A ±J spin glass on the honeycomb lattice, repeating every 24 sites

The infinite honeycomb lattice consists of the integer points (x, y) with x − y not divisible by 3, with metric R² = x² + xy + y². Spins σ = ±1 have H = −Σ J σσ′, with bonds on the pairs at R² = 1. The couplings have periods (4,4) and (−3,6). A cell's sites are a (1,0), b (0,1), c (2,1), d (0,2), e (1,2), f (3,2), g (−1,3), h (1,3), i (2,3), j (4,3), k (−1,4), l (0,4), m (2,4), n (3,4), o (−2,5), p (0,5), q (1,5), r (3,5), s (−1,6), t (1,6), u (2,6), v (0,7), w (2,7), x (1,8). Two letters name a bond, which may cross into the next cell. Unless listed, J = 1.

Sample 1: J = −1 on ab, eh, fv, lp.
Sample 2: J = −1 on as, ce, hl, ru, uw, wx.
Sample 3: J = −1 on de, fi, gk, jo, jx, nr, ps.
Sample 4: J = −1 on cs, de, hi, jx, lp, ru.

Bound each sample's ground-state energy per cell, E₀, over all configurations of the infinite lattice.

Per cell, E = −S + 2W, where S is the sum of the strengths |J|, and W is that sum over the broken (positive) terms. A loop with a negative product of J is frustrated: it must break a bond. If such loops are weighted so that those through each term add to at most its strength, their total weight is at most W. Those tried here repeat no letter, and loops must close in the infinite lattice.

Sample 1 has S = 36. Its shortest candidates have 6 terms (abdecs, abrnjo, aoklps, dehlkg, fvtuwx, himqpl), and the best weights give W ≥ 7/2. Breaking fv, hl in every cell and ab, ao, as in 1/2 of the cells would pay for these, but gives cehifxwutv no break. Allowing up to 10, 12 terms (28, 44 candidates) gives 37/10, 4.
The certificate puts weight 1/2 on aoklps, abdecs, abrnjo, dehlkg, himqpl, bdgwxfvtqmnr, cehifxwutqps, fimnjokgwutv. So E₀ ≥ −36 + 2·4 = −28.
Setting σ = +1 on the whole cell breaks ab, eh, fv, lp, so W = 4 and E₀ = −28. The shortest loops proved 88% of W. A ground state can break terms with spare strength only at zero density, and here these are cv, jx, ru.

Sample 2 has S = 36. Its shortest candidates have 6 terms (aoklps, cehifv, dehlkg, gkojxw, himqpl, mnrutq), and the best weights give W ≥ 3.
The certificate puts weight 1 on aoklps, cehifv, mnrutq. So E₀ ≥ −36 + 2·3 = −30.
Setting σ = +1 only on c, f, h, i, j, m, n, o, r, w, and reversing all spins with each step of (4,4) or (−3,6), breaks eh, ko, mq, so W = 3 and E₀ = −30. Strength is spare on ab, bd, br, cs, de, dg, fx, gk, gw, hl, im, jn, jo, jx, pq, tv, uw, wx.

Sample 3 has S = 36. Its shortest candidates have 6 terms (abdecs, aoklps, cehifv, cspqtv, gkojxw, mnrutq), and the best weights give W ≥ 3.
The certificate puts weight 1 on abdecs, gkojxw, mnrutq. So E₀ ≥ −36 + 2·3 = −30.
Setting σ = −1 only on e, h, i, j, k, l, m, n, p, q breaks ce, ko, qt, so W = 3 and E₀ = −30. Strength is spare on ao, br, cv, dg, eh, fi, fv, fx, hi, hl, im, jn, kl, lp, pq, ps, tv, uw.

Sample 4 has S = 36. Its shortest candidates have 6 terms (aoklps, bdgwur, cehifv, cspqtv, dehlkg, fimnjx, gkojxw, mnrutq), and the best weights give W ≥ 4.
The certificate puts weight 1/2 on aoklps, bdgwur, cspqtv, cehifv, dehlkg, fimnjx, gkojxw, mnrutq. So E₀ ≥ −36 + 2·4 = −28.
Setting σ = −1 only on c, e, f, i, m, p, q, t, u, v, w, x breaks eh, gw, mn, ps, so W = 4 and E₀ = −28. Strength is spare on ab, ao, as, bd, br, ce, cs, de, fv, fx, hi, hl, im, jn, jo, lp, mq, nr, pq, tu, tv, uw, wx.

All this took 0.3 s.